Lowest level of an undecomino with attractive walls

A B C ·
D E F G
H I J K

In the union of these 11 unit squares, a particle has the energy ∫|∇ψ|² + ∮αψ², so that ∂ψ/∂n + αψ = 0 on the boundary. Here α = −2 on every wall. Bound the lowest eigenvalue λ, in the continuum. How does λ respond to a change of one wall?

Bounds are rounded outwards (lower ones down, upper ones up). Gaps come from the printed bounds.

A constant ψ gives λ ≤ (−2×14)/11 = −28/11. Along a straight run of squares, the energy per unit probability is at least the lowest level of an interval with the same length and end coefficients.

direction | runs | length | α at the ends | level ≥
along x | ABC | 3 | −2, −2 | −4.0388
along x | DEFG, HIJK | 4 | −2, −2 | −4.0054
along y | ADH, BEI, CFJ | 3 | −2, −2 | −4.0388
along y | GK | 2 | −2, −2 | −4.2657

No square's two runs are cheaper than G's, so slicing gives λ ≥ −8.2711.

From above, try a piecewise bilinear ψ with these corner values:

 1  0  1  7  ·
 0  0  0  1 17
 0  0  0  1  4
 0  0  0  2 20

Summed over A to K, ∫|∇ψ|² = (4 + 4 + 172 + 0 + 0 + 6 + 964 + 0 + 0 + 16 + 1320)/6 = 1243/3 and ∫ψ² = (4 + 4 + 262 + 0 + 0 + 12 + 1630 + 0 + 0 + 28 + 2244)/36 = 1046/9. The integral of ψ² is 1741/3 where α = −2. So λ ≤ −6717/1046 ≤ −6.421.

Hersch's method gives each shared edge its own number p, and adds p∫ψ² over that edge to the energy on one side and −p∫ψ² on the other, which changes nothing in total. Each square then separates into intervals with these Robin coefficients at their ends (α at walls), and λ is at least the lowest square's level. The table gives each interval's two coefficients and its ground state, with rounded constants and coordinates measured within the square, and adds up the exact levels, each rounded down.

square | x ends: ground state | y ends: ground state | level ≥
A | (−2, 0.26): cosh(2.05(1−x) + 0.13) | (1.64, −2): cosh(2.01y + 1.1) | −4.2102 − 4.0292 = −8.2394
B | (−0.26, −1.96): cosh(2.05x − 0.13) | (1.44, −2): cosh(2.01y + 0.90) | −4.1876 − 4.0477 = −8.2353
C | (1.96, −2): cosh(2.00x + 2.3) | (0.13, −2): cosh(2.06y + 0.063) | −4.0031 − 4.2366 = −8.2397
D | (−2, 0.35): cosh(2.05(1−x) + 0.17) | (−1.41, −1.64): cosh(2.01y − 0.87) | −4.1932 − 4.0467 = −8.2399
E | (−0.35, −2.16): cosh(2.23x − 0.16) | (−1.1, −1.44): cosh(1.80y − 0.71) | −4.9716 − 3.2522 = −8.2238
F | (2.16, −2.89): cosh(2.89x + 0.97) | (0.33, −0.13): cos(0.384y − 0.71) | −8.3670 + 0.1471 = −8.2199
G | (2.89, −2): sinh(1.99x + 0.84) | (−0.12, −2): cosh(2.07y − 0.058) | −3.9446 − 4.2951 = −8.2397
H | (−2, 0.37): cosh(2.05(1−x) + 0.18) | (−2, 1.41): cosh(2.01(1−y) + 0.87) | −4.1896 − 4.0507 = −8.2403
I | (−0.37, −1.94): cosh(2.04x − 0.18) | (−2, 1.1): cosh(2.02(1−y) + 0.61) | −4.1517 − 4.0839 = −8.2356
J | (1.94, −1.97): cosh(1.97x + 2.4) | (−2, −0.33): cosh(2.09(1−y) − 0.16) | −3.8833 − 4.3539 = −8.2372
K | (1.97, −2): cosh(2.00x + 2.4) | (−2, 0.12): cosh(2.06(1−y) + 0.058) | −4.0023 − 4.2388 = −8.2411

Hence λ ≥ −8.2411, set by K. Subdividing tightens this. Each row below uses the optimal p on its grid for the lower bound, and Rayleigh–Ritz with piecewise biquadratic functions for the upper one. Graded parts grow as 1:3:5:… from both ends.

parts per side | numbers p | functions | lower | upper | gap/(−upper) | time
1 | 15 | 59 | −8.2403 | −8.1196 | 1.5% | 8 ms
2 equal | 74 | 205 | −8.2370 | −8.2232 | 0.17% | 20 ms
4 graded | 324 | 761 | −8.2349 | −8.2319 | 0.036% | 40 ms
8 graded | 1352 | 2929 | −8.23421 | −8.23379 | 0.0051% | 0.1 s
16 graded | 5520 | 11489 | −8.234024 | −8.233942 | 0.0010% | 0.6 s

With a single wall changed, the same two methods give these enclosures of λ, for each of the six walls.

wall | α | lower | upper
right of C | −2 → 0 | −8.218 | −8.216
right of GK | −2 → 0 | −8.045 | −8.044
top of ABC | −2 → 0 | −8.223 | −8.222
top of G | −2 → 0 | −8.045 | −8.044
bottom of HIJK | −2 → 0 | −8.031 | −8.030
left of ADH | −2 → 0 | −8.234 | −8.233